Order of two Bloch levels at X in an orthorhombic lattice with space group P222₁

A particle in the infinite continuum has H = −∇² + V, with

V = −0.5 C₁ − 0.4 C₂ + 0.4 C₃ + 0.4 C₄
C₁ = cos x
C₂ = cos x cos y
C₃ = sin x cos z
C₄ = sin y sin z

The coordinates are the phases bᵢ·r of the cell's reciprocal basis, so ∇² = ∂x² + 1.5∂y² + 2∂z², with energies in units of ħ²b₁²/2m. Reciprocal vectors G = (h, j, l) have integer entries, and |G|² = h² + 1.5j² + 2l².

At Bloch vector k = (1/2, 0, 0), sector A is even under (x, y, z) → (x, −y, −z), and odd under (−x, −y, z + π). Sector B is even under (−x, −y, z + π) and (x, −y, −z). Bound their lowest levels, E_A and E_B, and Δ = E_B − E_A.

Bounds are rounded outwards (lower ones down, upper ones up). Percentages and bounds on Δ come from the printed numbers.

Term by term V ≥ −(0.5×1 + 0.4×1 + 0.4×1 + 0.4×1) = −1.7, and subdividing the cell proves V ≥ v = −1.07.

Sector A has symmetrized waves of kinetic energy 0.25, 1.75, 2.25, …, of which eleven are needed.

function | kinetic energy t | mean square
f₁ = sin(x/2) | 0.25 | 1/2
f₂ = sin(x/2) cos y | 1.75 | 1/4
f₃ = sin(3x/2) | 2.25 | 1/2
f₄ = cos(x/2) cos z | 2.25 | 1/4
f₅ = sin(3x/2) cos y | 3.75 | 1/4
f₆ = sin(x/2) sin y sin z | 3.75 | 1/8
f₇ = cos(3x/2) cos z | 4.25 | 1/4
f₈ = sin(3x/2) sin y sin z | 5.75 | 1/8
f₉ = sin(5x/2) | 6.25 | 1/2
f₁₀ = sin(5x/2) cos y | 7.75 | 1/4
f₁₁ = cos(5x/2) cos z | 8.25 | 1/4

C₁f₁ = −(1/2) f₁ + (1/2) f₃
C₂f₁ = −(1/2) f₂ + (1/2) f₅
C₃f₁ = (1/2) f₄ − (1/2) f₇
C₄f₁ = f₆
Vf₁ = 0.25 f₁ + 0.2 f₂ − 0.25 f₃ + 0.2 f₄ − 0.2 f₅ + 0.4 f₆ − 0.2 f₇
C₁f₃ = (1/2) f₁ + (1/2) f₉
C₂f₃ = (1/2) f₂ + (1/2) f₁₀
C₃f₃ = (1/2) f₄ − (1/2) f₁₁
C₄f₃ = f₈
Vf₃ = −0.25 f₁ − 0.2 f₂ + 0.2 f₄ + 0.4 f₈ − 0.25 f₉ − 0.2 f₁₀ − 0.2 f₁₁

So f₁ has energy θ = 0.25 + 0.25 = 0.5, and squared couplings (after normalization) w₂ = 0.2²/2 = 0.02, w₃ = 0.25² = 0.0625, w₄ = 0.2²/2 = 0.02, w₅ = 0.2²/2 = 0.02, w₆ = 0.4²/4 = 0.04 and w₇ = 0.2²/2 = 0.02. Orthogonal to f₁ and f₃, H ≥ t + v ≥ 1.75 − 1.07 = 0.68. So E = 0.355 is a lower bound if the Schur complement of H − E on f₁ and f₃ is nonnegative. Each other function lowers that by at most the product of its couplings over t + v − E, which leaves 1/2 × [[a, b], [b, c]], with
a = 0.145 − 0.02/0.325 − 0.02/0.825 − 0.06/2.325 − 0.02/2.825 ≥ 0.0263
c = 1.895 − 0.02/0.325 − 0.02/0.825 − 0.04/4.325 − 0.0625/4.825 − 0.02/6.325 − 0.02/6.825 ≥ 1.7809
|b| = |−0.25 + 0.02/0.325 − 0.02/0.825| ≤ 0.2128
As a > 0 and ac ≥ b², E_A ≥ 0.355. From above, f₁ + u f₃ has energy (0.5 − 0.5 u + 2.25 u²)/(1 + u²), and u = 0.14 gives E_A ≤ 0.465.

Sector B starts at t = 0.25, 1.75, 2.25, …, of which eleven are needed.

function | t | mean square
g₁ = cos(x/2) | 0.25 | 1/2
g₂ = cos(x/2) cos y | 1.75 | 1/4
g₃ = cos(3x/2) | 2.25 | 1/2
g₄ = sin(x/2) cos z | 2.25 | 1/4
g₅ = cos(3x/2) cos y | 3.75 | 1/4
g₆ = cos(x/2) sin y sin z | 3.75 | 1/8
g₇ = sin(3x/2) cos z | 4.25 | 1/4
g₈ = cos(3x/2) sin y sin z | 5.75 | 1/8
g₉ = cos(5x/2) | 6.25 | 1/2
g₁₀ = cos(5x/2) cos y | 7.75 | 1/4
g₁₁ = sin(5x/2) cos z | 8.25 | 1/4

C₁g₁ = (1/2) g₁ + (1/2) g₃
C₂g₁ = (1/2) g₂ + (1/2) g₅
C₃g₁ = (1/2) g₄ + (1/2) g₇
C₄g₁ = g₆
Vg₁ = −0.25 g₁ − 0.2 g₂ − 0.25 g₃ + 0.2 g₄ − 0.2 g₅ + 0.4 g₆ + 0.2 g₇
C₁g₃ = (1/2) g₁ + (1/2) g₉
C₂g₃ = (1/2) g₂ + (1/2) g₁₀
C₃g₃ = −(1/2) g₄ + (1/2) g₁₁
C₄g₃ = g₈
Vg₃ = −0.25 g₁ − 0.2 g₂ − 0.2 g₄ + 0.4 g₈ − 0.25 g₉ − 0.2 g₁₀ + 0.2 g₁₁

Here θ = 0.25 − 0.25 = 0, and w₂ = 0.2²/2 = 0.02, w₃ = 0.25² = 0.0625, w₄ = 0.2²/2 = 0.02, w₅ = 0.2²/2 = 0.02, w₆ = 0.4²/4 = 0.04 and w₇ = 0.2²/2 = 0.02. Keeping g₁ and g₃, with E = −0.099 below 1.75 − 1.07:
a = 0.099 − 0.02/0.779 − 0.02/1.279 − 0.06/2.779 − 0.02/3.279 ≥ 0.0299
c = 2.349 − 0.02/0.779 − 0.02/1.279 − 0.04/4.779 − 0.0625/5.279 − 0.02/6.779 − 0.02/7.279 ≥ 2.2817
|b| = |−0.25 − 0.02/0.779 + 0.02/1.279| ≤ 0.2601
As a > 0 and ac ≥ b², E_B ≥ −0.099. From above, g₁ + u g₃ has energy (−0.5 u + 2.25 u²)/(1 + u²), and u = 0.11 gives E_B ≤ −0.027.

So far −0.564 ≤ Δ ≤ −0.382, which already puts B lower. Now let P project on a sector's n functions of least kinetic energy, listed above or not. Ritz's upper bound ignores the rest. Schur's lower bound keeps the couplings to them, but lowers V to −1.07 among them. Aronszajn's lowers W = V + 1.07 ≥ 0 to WP(PWP)⁻¹PW, and also bounds the second level, which Temple's inequality needs.

sector | n | Ritz (upper) | Schur | Aronszajn | Temple | (upper − best lower)/splitting | time
A | 1 | 0.50 | 0.31 | 0.33 | −0.31 | 34% | 4 ms
A | 4 | 0.440 | 0.410 | 0.411 | 0.388 | 5.9% | 4 ms
A | 10 | 0.42034 | 0.41969 | 0.41971 | 0.41759 | 0.13% | 4 ms
A | 22 | 0.419829 | 0.419792 | 0.419793 | 0.419587 | 0.0073% | 5 ms
A | 50 | 0.41979649 | 0.41979645 | 0.41979645 | 0.41979598 | 8.1×10⁻⁶% | 8 ms
B | 1 | 0.00 | −0.12 | −0.11 | −0.26 | 22% | 4 ms
B | 4 | −0.049 | −0.081 | −0.080 | −0.112 | 6.3% | 4 ms
B | 10 | −0.07304 | −0.07355 | −0.07353 | −0.07524 | 0.099% | 4 ms
B | 22 | −0.073443 | −0.073481 | −0.073480 | −0.073694 | 0.0075% | 5 ms
B | 50 | −0.07347739 | −0.07347743 | −0.07347743 | −0.07347783 | 8.1×10⁻⁶% | 9 ms

Hence −0.49327392 ≤ Δ ≤ −0.49327384, and B is lower. Among all the levels at this k (uncertified), E_A is band 2 and E_B is band 1.

First-order perturbation theory gives Δ = −0.5. Second order gives 0.5 − 0.02/1.5 − 0.0825/2 − 0.06/3.5 − 0.02/4 ≈ 0.42327 for A, which is provably too high, by about 0.70% of |Δ|. For B it gives 0 − 0.02/1.5 − 0.0825/2 − 0.06/3.5 − 0.02/4 ≈ −0.07673, which is provably too low, by about 0.66% of |Δ|.

Against E_A ≈ 0.419796, at n = 10 the Ritz value, 0.420338, is 0.000542 too high and the Schur bound, 0.419696, is 0.000100 too low. The omitted part of the state has mean kinetic energy 7.4 and mean potential −0.01 (uncertified), where the bound assumes −1.07. Giving every omitted function the least of their kinetic energies, 6.25, makes the Schur bound 0.419511, which multiplies its error by 2.9. Using the floor −1.7 instead makes the Schur bound 0.419617, which multiplies its error by 1.8.